Ground-state bootstrap of a soft mode with three components

On the whole of ℝ³, with ħ = 1, H = ½(p_x² + p_y² + p_z²) + V and
  V = 3(x² + y² + z²) + (x² + y² + z²)² + 0.25(x²y² + x²z² + y²z²) − 2x².
Bound the ground energy E₀ on both sides.

Bounds, including derived ones, are rounded outwards (lower ones down, upper ones up). Widths, growth factors and percentages come from the printed numbers, and keep two significant digits.

Expanded, V = x⁴ + 2.25x²y² + 2.25x²z² + y⁴ + 2.25y²z² + z⁴ + x² + 3y² + 3z². The ground state is invariant under z → −z, y → −y, x → −x and (y, z) → (z, y). The partial derivatives of V are
  V_x = 4x³ + 4.5xy² + 4.5xz² + 2x
  V_y = 4.5x²y + 4y³ + 4.5yz² + 6y
  V_z = 4.5x²z + 4.5y²z + 4z³ + 6z
Stationarity, ⟨[H, O]⟩ = 0, gives
  O = xp_x: ⟨p_x²⟩ = 4⟨x⁴⟩ + 4.5⟨x²y²⟩ + 4.5⟨x²z²⟩ + 2⟨x²⟩
  O = yp_y: ⟨p_y²⟩ = 4.5⟨x²y²⟩ + 4⟨y⁴⟩ + 4.5⟨y²z²⟩ + 6⟨y²⟩
So E₀ = ⟨ε⟩, with ε = 3x⁴ + 6.75x²y² + 6.75x²z² + 3y⁴ + 6.75y²z² + 3z⁴ + 2x² + 6y² + 6z².

Every state has ⟨O†O⟩ ≥ 0, and the ground state also has ⟨O†[H, O]⟩ ≥ 0, as O cannot lower its energy. For O = ∂_x + W, with a polynomial W, these are ⟨P⟩ ≥ 0 and ⟨N⟩ ≥ 0, where
  P = xV_x + W² − W_x, N = ½V_xx − 2WV_x + 0.5|∇W|², and likewise in the other variables.

From below:
  O = ∂_x + 2.1x: P₁ = 4x⁴ + 4.5x²y² + 4.5x²z² + 6.41x² − 2.1
  O = ∂_y + 2.9y: P₂ = 4.5x²y² + 4y⁴ + 4.5y²z² + 14.41y² − 2.9
  O = ∂_z + 2.9z: P₃ = 4.5x²z² + 4.5y²z² + 4z⁴ + 14.41z² − 2.9
  ε − 0.5P₁ − 0.5P₂ − 0.5P₃ = x⁴ + 2.25x²y² + 2.25x²z² + y⁴ + 2.25y²z² + z⁴ − 1.205x² − 1.205y² − 1.205z² + 3.95
This equals 3.58 + 0.3x²y² + 0.3x²z² + 0.3y²z² + vᵀGv, where the positive pivots of G's Gaussian elimination show that it is a sum of squares:
  v = (z², y², x², 1), G = [1, 0.975, 0.975, −0.6025; 0.975, 1, 0.975, −0.6025; 0.975, 0.975, 1, −0.6025; −0.6025, −0.6025, −0.6025, 0.37], pivots ≈ 1.0, 0.049, 0.037, 8.4×10⁻⁴
Hence E₀ ≥ 3.58.

From above:
  O = ∂_x + 2.7x: N₄ = −21.6x⁴ − 24.3x²y² − 24.3x²z² − 4.8x² + 2.25y² + 2.25z² + 4.645
  O = ∂_y + 3.2y: N₅ = −28.8x²y² − 25.6y⁴ − 28.8y²z² + 2.25x² − 32.4y² + 2.25z² + 8.12
  O = ∂_z + 3.2z: N₆ = −28.8x²z² − 28.8y²z² − 25.6z⁴ + 2.25x² + 2.25y² − 32.4z² + 8.12
  −ε − 0.2N₄ − 0.16N₅ − 0.16N₆ = 1.32x⁴ + 2.718x²y² + 2.718x²z² + 1.096y⁴ + 2.466y²z² + 1.096z⁴ − 1.76x² − 1.626y² − 1.626z² − 3.5274
This equals −4.14 + 0.4x²y² + 0.4x²z² + 0.3y²z² + vᵀGv:
  v = (z², y², x², 1), G = [1.096, 1.083, 1.159, −0.813; 1.083, 1.096, 1.159, −0.813; 1.159, 1.159, 1.32, −0.88; −0.813, −0.813, −0.88, 0.6126], pivots ≈ 1.1, 0.026, 0.087, 0.0033
Hence E₀ ≤ 4.14.

Give weight 1 to x, y and z and weight 2 to each momentum. Both conditions, for all O up to a total weight, and stationarity, for products of two such O, form a semidefinite program in the moments. Its least and greatest ⟨H⟩ bound E₀, and its duals are checked exactly. The width between the bounds is relative to the zero-point energy, E₀ − min V ≈ 3.81.

constraints | free moments | lower | upper | width | seconds
⟨V⟩ with position moments only | 6 | −0.0001 | none | — | 0.04
weight 2, without ⟨O†[H, O]⟩ ≥ 0 | 6 | 3.58 | none | — | 0.06
weight 2 (13 operators) | 6 | 3.58 | 4.13 | 0.14 | 0.09
weight 3 (32 operators) | 14 | 3.81128 | 3.827 | 0.0041 | 0.2
weight 4 (71 operators) | 27 | 3.8119104 | 3.811960 | 1.3×10⁻⁵ | 0.3
weight 5 (140 operators) | 49 | 3.81191163 | 3.81191165 | 5.2×10⁻⁹ | 1

Trial states give E₀ ≤ 3.8161 (Hartree product) and E₀ ≤ 3.81191164 (24 oscillator states a variable). The bootstrap's upper bound passes the first at weight 4.

With constraints left out at weight 3, each bound's distance from the opposite end of the best interval, [3.81191163, 3.81191164], grows by the factor in brackets:

restriction | lower | upper
momenta appear in no product | 3.8081 (×6.0) | 4.09 (×18)
no O above weight 2 mixes three variables | 3.81128 (×1.0) | 3.827 (×1.0)
⟨O†[H, O]⟩ ≥ 0 only to weight 2, stationarity kept | 3.58 (×370) | 4.13 (×21)
⟨O†O⟩ only to weight 2 | 3.58 (×370) | 4.13 (×21)
no O of weight 3 acts on y or z | 3.67 (×220) | 4.00 (×12)

The same constraints bound other means. The further columns are uncertified.

mean of | certified at weight 3 | a loose optimum at weight 2, without ⟨O†[H, O]⟩ ≥ 0 | Hartree product state
x² | [0.2055, 0.2095] | 0.2399 | 0.21
y² | [0.1613, 0.1627] | 0.17 | 0.16
x²y² | [0.0317, 0.0337] | 0 within 10⁻⁴ | 0.034
y²z² | [0.0251, 0.0264] | 0 within 10⁻⁴ | 0.026
x⁴ | [0.1229, 0.1293] | 0.1406 | 0.12
p_x² | [1.204, 1.219] | 1.04 | 1.21

The loose optimum has ⟨x⁴⟩/⟨x²⟩² = 2.44, while the true ratio is in [2.80, 3.07]. A Gaussian with variances 0.21, 0.16 and 0.16 gives E₀ ≤ 3.8225, above the best upper bound by 0.28% of the zero-point energy. The harmonic approximation min V + ½Σω, with min V ≈ 0 and ω ≈ 1.41, 2.45, 2.45, gives 3.155, which is provably too low.